Sturm sequences for eight atoms in a Kerr cavity with eight excitations

A boson a and a spin 4 have H = Ua†²a² + δa†a + g(a†S⁻ + aS⁺), with a†a + Sᶻ = 4. Enclose the two lowest levels E₀ and E₁ for
  (a) U = 3, δ = −6, g = 2
  (b) U = 3, δ = −3, g = 1
  (c) U = 2, δ = −3, g = 1
  (d) U = −1, δ = 1, g = 2

Bounds are rounded outwards (lower ones down, upper ones up), and square roots are rounded up. Percentages come from the rounded numbers as printed, and are rounded up.

(a) In the states with k photons, for k = 0 to 8, H is tridiagonal, and the squared element from k to k + 1 is cₖ = g²(k + 1)(8 − k)(k + 1). The diagonal is d = (0, −6, −6, 0, 12, 30, 54, 84, 120), and c = (32, 112, 216, 320, 400, 432, 392, 256). With √c ≤ (5.7, 10.6, 14.7, 17.9, 20, 20.8, 19.8, 16), Gershgorin gives E₀ ≥ −32.6. Gaussian elimination writes H − E as a sum of squares, weighted by the pivots q₀ = d₀ − E and qₖ₊₁ = dₖ₊₁ − E − cₖ/qₖ. By Sylvester's law of inertia, as many are negative as there are levels below E. They are exact fractions, shown rounded:
E | pivots (rounded) | levels below E
−26.1 | 26.10, 18.87, 14.17, 10.85, 8.61, 9.66, 35.36, 99.02, 143.51 | 0
−26 | 26.00, 18.77, 14.03, 10.61, 7.83, 4.93, −7.60, 161.56, 144.42 | 1
−12.8 | 12.80, 4.30, −19.25, 24.02, 11.48, 7.95, 12.49, 65.42, 128.89 | 1
−12.7 | 12.70, 4.18, −20.09, 23.45, 11.05, 6.51, 0.39, −914.59, 132.98 | 2
So −26.1 < E₀ < −26 and −12.8 < E₁ < −12.7. E₁ − E₀ is 13.3 to within 0.8%.

(b) The diagonal is d = (0, −3, 0, 9, 24, 45, 72, 105, 144), and c = (8, 28, 54, 80, 100, 108, 98, 64). With √c ≤ (2.9, 5.3, 7.4, 9, 10, 10.4, 9.9, 8), Gershgorin gives E₀ ≥ −12.7.
E | pivots (rounded) | levels below E
−9 | 9.00, 5.11, 3.52, 2.67, 3.00, 20.67, 75.77, 112.71, 152.43 | 0
−8.9 | 8.90, 5.00, 3.30, 1.54, −18.96, 59.17, 79.07, 112.66, 152.33 | 1
−2 | 2.00, −5.00, 7.60, 3.89, 5.46, 28.68, 70.23, 105.60, 145.39 | 1
−1.9 | 1.90, −5.31, 7.17, 3.37, 2.17, 0.82, −57.47, 108.61, 145.31 | 2
So −9 < E₀ < −8.9 and −2 < E₁ < −1.9. E₁ − E₀ is 7 to within 1.5%.

(c) The diagonal is d = (0, −3, −2, 3, 12, 25, 42, 63, 88), and c = (8, 28, 54, 80, 100, 108, 98, 64). With √c ≤ (2.9, 5.3, 7.4, 9, 10, 10.4, 9.9, 8), Gershgorin gives E₀ ≥ −14.7.
E | pivots (rounded) | levels below E
−11.2 | 11.20, 7.49, 5.46, 4.31, 4.63, 14.62, 45.81, 72.06, 98.31 | 0
−11.1 | 11.10, 7.38, 5.31, 3.92, 2.70, −0.90, 172.82, 73.53, 98.23 | 1
−4.4 | 4.40, −0.42, 69.36, 6.62, 4.32, 6.24, 29.10, 64.03, 91.40 | 1
−4.3 | 4.30, −0.56, 52.26, 6.27, 3.53, 1.00, −61.28, 68.90, 91.37 | 2
So −11.2 < E₀ < −11.1 and −4.4 < E₁ < −4.3. E₁ − E₀ is 6.8 to within 1.5%.

(d) The diagonal is d = (0, 1, 0, −3, −8, −15, −24, −35, −48), and c = (32, 112, 216, 320, 400, 432, 392, 256). With √c ≤ (5.7, 10.6, 14.7, 17.9, 20, 20.8, 19.8, 16), Gershgorin gives E₀ ≥ −70.8.
E | pivots (rounded) | levels below E
−64.2 | 64.20, 64.70, 62.47, 57.74, 50.66, 41.30, 29.74, 16.02, 0.22 | 0
−64.1 | 64.10, 64.60, 62.37, 57.64, 50.55, 41.19, 29.61, 15.86, −0.04 | 1
−47.3 | 47.30, 47.62, 44.95, 39.49, 31.20, 19.48, 1.12, −337.17, 0.06 | 1
−47.2 | 47.20, 47.52, 44.84, 39.38, 31.07, 19.33, 0.85, −449.64, −0.23 | 2
So −64.2 < E₀ < −64.1 and −47.3 < E₁ < −47.2. E₁ − E₀ is 16.9 to within 0.6%.